Temple's bound by hand for the lowest Pᵉ level of charges −3, −1, +7 with masses 4, 1, ∞

Particles 1, 2 and 3 have charges −3, −1, +7 and masses 4, 1, ∞, and move in continuous space. With ħ = 1,
H = p₁²/8 + p₂²/2 − 21/r₁ − 7/r₂ + 3/r₁₂,
where r₁ and r₂ are measured from particle 3.
The Pᵉ sector has L = 1 and even parity. It has no s orbitals, so its continuum starts at E∞ = −220.5, the 2p energy of the pair (1, 3). Enclose its lowest level E₁ with a single exponential, relative to the binding energy B = E∞ − E₁.

Bounds are rounded outwards (lower ones down, upper ones up). Gaps and the final percentages come from the printed numbers.

The next level. Removing the positive term 3/r₁₂ lowers the first levels to −226.625 (2p2p), −223.2222… (2p3p), −222.0312… (2p4p) and −221.48 (2p5p). On 2p2p, 2p3p and 2p4p, r₁₂ has the matrix D ≈ [0.71725, −0.25206, −0.10535; −0.25206, 1.7870, −0.53692; −0.10535, −0.53692, 3.2865], and by Cauchy–Schwarz 1/r₁₂ is at least the operator that is D⁻¹ on them and 0 elsewhere (Bazley's projection). Adding 3D⁻¹ to their energies gives [−222.1554, 0.7083, 0.2590; 0.7083, −221.3445, 0.3295; 0.2590, 0.3295, −221.0562], with eigenvalues −222.569, −221.413 and −220.575. 2p5p and the higher states stay put, so, rounding down, E₂ ≥ −221.48. With no level in between, (H − E₁)(H + 221.48) ≥ 0, which is Temple's E₁ ≥ ⟨H⟩ − σ²/(−221.48 − ⟨H⟩) for a state with ⟨H⟩ < −221.48 and variance σ².

An uncorrelated function. Take φ = A exp(−42r₁ − 2r₂), with wⱼ = xⱼ + iyⱼ, A = w₁z₂ − z₁w₂ and θᵢ the angle at particle i:
Hφ/φ = −222.5 − 3/r₂ + 3/r₁₂.
Here ⟨1/r₂⟩ = 1 and ⟨1/r₁₂⟩ ≈ 0.997759, so ⟨H⟩ ≈ −222.50000 − 3.00000 + 2.99328 = −222.50672, which rounds up to −222.5067. Also ⟨1/r₁₂²⟩ ≈ 1.32460, ⟨1/r₂²⟩ = 4/3 and ⟨1/(r₂r₁₂)⟩ ≈ 1.32541. The covariances of 1/r₂ and 1/r₁₂ are
[0.33333, 0.32765; 0.32765, 0.32908].
Weighted by the coefficients in Hφ/φ, the diagonal gives 3.0000 + 2.9617 and the cross terms −5.8977, so σ² ≈ 0.0640. Subtracting 0.0640/1.0267 gives −222.5691 ≤ E₁ ≤ −222.5067.

For scale, a separate calculation with 111 Hylleraas terms gives −222.5071031 ≤ E₁ ≤ −222.5070990, whose upper end gives B ≈ 2.01. These are several choices of exp(−αr₁ − βr₂ + γr₁₂), some tuned on a coarse grid:
choice | α, β, γ | E₁ ≤ | σ² | E₁ ≥ | gap/B
hydrogenic | 42, 3.5, 0 | −221.4103 | 8.86 | none, as ⟨H⟩ > −221.48 | –
tuned for ⟨H⟩ at γ = 0 | 42, 2, 0 | −222.5067 | 0.0640 | −222.5691 | 0.031
tuned for Temple at γ = 0 | 42, 2, 0 | −222.5067 | 0.0640 | −222.5691 | 0.031
tuned for ⟨H⟩ | 42, 2, 0 | −222.5067 | 0.0640 | −222.5691 | 0.031
tuned for Temple | 42, 2, 0 | −222.5067 | 0.0640 | −222.5691 | 0.031
exact cusps | 42, 3.5, 1.2 | −222.2905 | 31.5 | −261.2 | 19

One more term, ψ = (1 + t f) A exp(−42r₁ − 2r₂), with t chosen for the lower bound:
f | t | E₁ ≤ | σ² | E₁ ≥ | gap/B
r₁₂ | 0.024 | −222.5063 | 0.05101 | −222.5561 | 0.025
r₁₂² | 0.0051 | −222.50655 | 0.0598 | −222.5649 | 0.029
r₁r₂ cos θ₃ | −0.009 | −222.50675 | 0.06054 | −222.5658 | 0.029
r₂² | 0.085 | −222.48542 | 0.0769 | −222.5620 | 0.038
(r₁₂ − r₂) | 0.024 | −222.5068 | 0.0512 | −222.5567 | 0.025
The table leaves out f = (r₁ − r₂)², r₁r₂, r₁ and r₂, each of which removes under 3% of the lower bound's error. For f = r₁₂, in Lehmann's form, E₁ ≥ −221.48 + ‖(H + 221.48)ψ‖²/⟨ψ|H + 221.48|ψ⟩ ≈ −221.48 − (1.1181 + 1.6618t + 24.049t²)/(1.0267 + 2.5670t + 1.2995t²), which at t = 0.024 is at least −222.5561.

Measured from −222.5070990, that function's upper bound is 0.040% of B higher and its lower bound 2.4% lower, against 200% without repulsion. Bazley's small matrix itself gives E₁ ≥ −222.57, which is 3.1% lower.